Slicing a valley into transverse oscillators

A particle in two dimensions has H = −∇² + V with V = (x⁴/4)y² (ħ²/2m = 1). E₀ is its lowest energy. Bound E₀ from below by solving for y at fixed x, and from above by a trial state.

Bounds are rounded outwards (lower ones down, upper ones up). Gaps and percentages come from the rounded numbers as printed.

At fixed x the y oscillator has energy at least x²/2. So E₀ is at least the lowest level of a particle on the line, for which now V = x²/2. That confines, though the valley's floor is flat. Its ground state is even, so work on x > 0. For real W(x), integrating ‖ψ′ + Wψ‖² by parts gives H = A†A + U, with A = d/dx + W and U = V + W′ − W² (W(0) = 0 leaves no boundary term). As A†A ≥ 0, E₀ ≥ inf U, and a number lies under U if the difference can be written with no negative term.

With W = ax, U = (1/2 − a²)x² + a, and inf U is largest near a = 0.707. For W = 7x/10,
  W′ = 7/10 and W² = 49x²/100
  U = x²/100 + 7/10
  U − 7/10 = x²/100 ≥ 0
so E₀ ≥ 7/10 = 0.7.

Upper bound, in the plane. Under ψ², let x and y be independent Gaussians with variances α and β, and means 0. The Gaussian has ⟨H⟩ = 1/(4α) + 1/(4β) + 3α²β/4, and α = 1/2 and β = 1 give E₀ ≤ 1/2 + 1/4 + 3/16 = 15/16 < 0.938.

So 0.700 ≤ E₀ ≤ 0.938, a gap of 29% of the zero-point energy. Numerically (uncertified) E₀ ≈ 0.8283. On the same scale the lower bound misses it by 15%, and the upper by 13%. The problem on the line has its level near 0.7071, so slicing causes 94% of the best lower bound's miss.